Local energies for two electrons on a graph of five sites and six bonds

The bonds ⟨ij⟩ are 1–2, 1–3, 2–3, 2–4, 3–4, 3–5. An up and a down electron hop with amplitude −t, and have energy U on the same site and V on bonded sites. Enclose the lowest eigenvalue E₀ for
  (a) t = 1; U = −2; V = −4
  (b) t = 2 on 1–2, 2–4, 3–5 and 1 elsewhere; U = −2; V = 3

Bounds are rounded outwards (lower ones down, upper ones up). Percentages come from the rounded numbers as printed.

(a) Let ψ depend on the particles' sites, in the order named. No off-diagonal element is positive, so by Perron–Frobenius some ground state is nonnegative and has every symmetry. Up to the site permutation (1 4), and exchanging the electrons, the amplitudes (with their weights) are ψ₁ on [1,1] (2), ψ₂ on [1,2] (4), ψ₃ on [1,3] (4), ψ₄ on [1,4] (2), ψ₅ on [1,5] (4), ψ₆ on [2,2] (1), ψ₇ on [2,3] (2), ψ₈ on [2,5] (2), ψ₉ on [3,3] (1), ψ₁₀ on [3,5] (2), ψ₁₁ on [5,5] (1). The weight w counts the configurations that share an amplitude. H is symmetric for the squared norm Σ wψ², and ⟨H⟩ = Σ wψ(Hψ)/Σ wψ². On the amplitudes, H acts as
  (Hψ)₁ = −2ψ₁ − 2ψ₂ − 2ψ₃
  (Hψ)₂ = −ψ₁ − 4ψ₂ − ψ₃ − ψ₄ − ψ₆ − ψ₇
  (Hψ)₃ = −ψ₁ − ψ₂ − 4ψ₃ − ψ₄ − ψ₅ − ψ₇ − ψ₉
  (Hψ)₄ = −2ψ₂ − 2ψ₃
  (Hψ)₅ = −ψ₃ − ψ₈ − ψ₁₀
  (Hψ)₆ = −4ψ₂ − 2ψ₆ − 2ψ₇
  (Hψ)₇ = −2ψ₂ − 2ψ₃ − ψ₆ − 4ψ₇ − ψ₈ − ψ₉
  (Hψ)₈ = −2ψ₅ − ψ₇ − ψ₁₀
  (Hψ)₉ = −4ψ₃ − 2ψ₇ − 2ψ₉ − 2ψ₁₀
  (Hψ)₁₀ = −2ψ₅ − ψ₈ − ψ₉ − 4ψ₁₀ − ψ₁₁
  (Hψ)₁₁ = −2ψ₁₀ − 2ψ₁₁
The row sums are −6, −9, −10, −4, −3, −8, −11, −4, −10, −9, −4, so E₀ ≥ −11 (Gershgorin).

For any positive ψ, the lowest level is a weighted average of the entry-by-entry ratios Hψ/ψ, as the overlap of ψ with that nonnegative ground state shows. So the least ratio is a lower bound (Barta), while ⟨H⟩ is an upper bound. ψ = (3, 4, 5, 2, 2, 4, 6, 2, 6, 3, 1) gives Hψ = (−24, −36, −43, −18, −10, −36, −54, −13, −50, −25, −8), with ratios of about −8, −9, −8.6, −9, −5, −9, −9, −6.5, −8.33, −8.33, −8. The least gives E₀ ≥ −9, and ⟨H⟩ = (−144 − 576 − 860 − 72 − 80 − 144 − 648 − 52 − 300 − 150 − 8)/(18 + 64 + 100 + 8 + 16 + 16 + 72 + 8 + 36 + 18 + 1) = −3034/357 ≤ −8.4985.

ψ = (9, 14, 15, 7, 3, 15, 20, 4, 17, 7, 3) gives Hψ = (−76, −122, −130, −58, −26, −126, −174, −33, −148, −58, −20), with ratios of about −8.44, −8.71, −8.67, −8.29, −8.67, −8.4, −8.7, −8.25, −8.71, −8.29, −6.67. The least gives E₀ ≥ −61/7 ≥ −8.7143, and ⟨H⟩ = (−1368 − 6832 − 7800 − 812 − 312 − 1890 − 6960 − 264 − 2516 − 812 − 60)/(162 + 784 + 900 + 98 + 36 + 225 + 800 + 32 + 289 + 98 + 9) ≤ −8.6297.

Hence −8.7143 ≤ E₀ ≤ −8.6297, a gap of 1.8% of the trial energy's depth below the best unsymmetrized configuration (at −4). Numerically (uncertified) E₀ ≈ −8.6346, so the lower bound has 94% of the slack.

(b) Now
  (Hψ)₁ = −2ψ₁ − 4ψ₂ − 2ψ₃
  (Hψ)₂ = −2ψ₁ + 3ψ₂ − ψ₃ − 2ψ₄ − 2ψ₆ − ψ₇
  (Hψ)₃ = −ψ₁ − ψ₂ + 3ψ₃ − ψ₄ − 2ψ₅ − 2ψ₇ − ψ₉
  (Hψ)₄ = −4ψ₂ − 2ψ₃
  (Hψ)₅ = −2ψ₃ − 2ψ₈ − ψ₁₀
  (Hψ)₆ = −8ψ₂ − 2ψ₆ − 2ψ₇
  (Hψ)₇ = −2ψ₂ − 4ψ₃ − ψ₆ + 3ψ₇ − 2ψ₈ − ψ₉
  (Hψ)₈ = −4ψ₅ − 2ψ₇ − ψ₁₀
  (Hψ)₉ = −4ψ₃ − 2ψ₇ − 2ψ₉ − 4ψ₁₀
  (Hψ)₁₀ = −2ψ₅ − ψ₈ − 2ψ₉ + 3ψ₁₀ − 2ψ₁₁
  (Hψ)₁₁ = −4ψ₁₀ − 2ψ₁₁
The row sums are −8, −5, −5, −6, −5, −12, −7, −7, −12, −4, −6, so E₀ ≥ −12.

ψ = (1, 1, 1, 1, 1, 2, 2, 2, 2, 1, 1) gives Hψ = (−8, −8, −8, −6, −7, −16, −8, −9, −16, −7, −6), with ratios −8, −8, −8, −6, −7, −8, −4, −4.5, −8, −7, −6. The least gives E₀ ≥ −8, and ⟨H⟩ = (−16 − 32 − 32 − 12 − 28 − 32 − 32 − 36 − 32 − 14 − 6)/(2 + 4 + 4 + 2 + 4 + 4 + 8 + 8 + 4 + 2 + 1) = −272/43 ≤ −6.3255.

ψ = (11, 10, 8, 8, 6, 20, 11, 8, 17, 7, 6) gives Hψ = (−78, −67, −56, −56, −39, −142, −72, −53, −116, −45, −40), with ratios of about −7.09, −6.7, −7, −7, −6.5, −7.1, −6.55, −6.625, −6.82, −6.43, −6.67. The least gives E₀ ≥ −71/10 = −7.1, and ⟨H⟩ = (−1716 − 2680 − 1792 − 896 − 936 − 2840 − 1584 − 848 − 1972 − 630 − 240)/(242 + 400 + 256 + 128 + 144 + 400 + 242 + 128 + 289 + 98 + 36) ≤ −6.8277.

Hence −7.1 ≤ E₀ ≤ −6.8277, a gap of 5.6% of the trial energy's depth below the best unsymmetrized configuration (at −2). Numerically E₀ ≈ −6.8405, so the lower bound has 95% of the slack.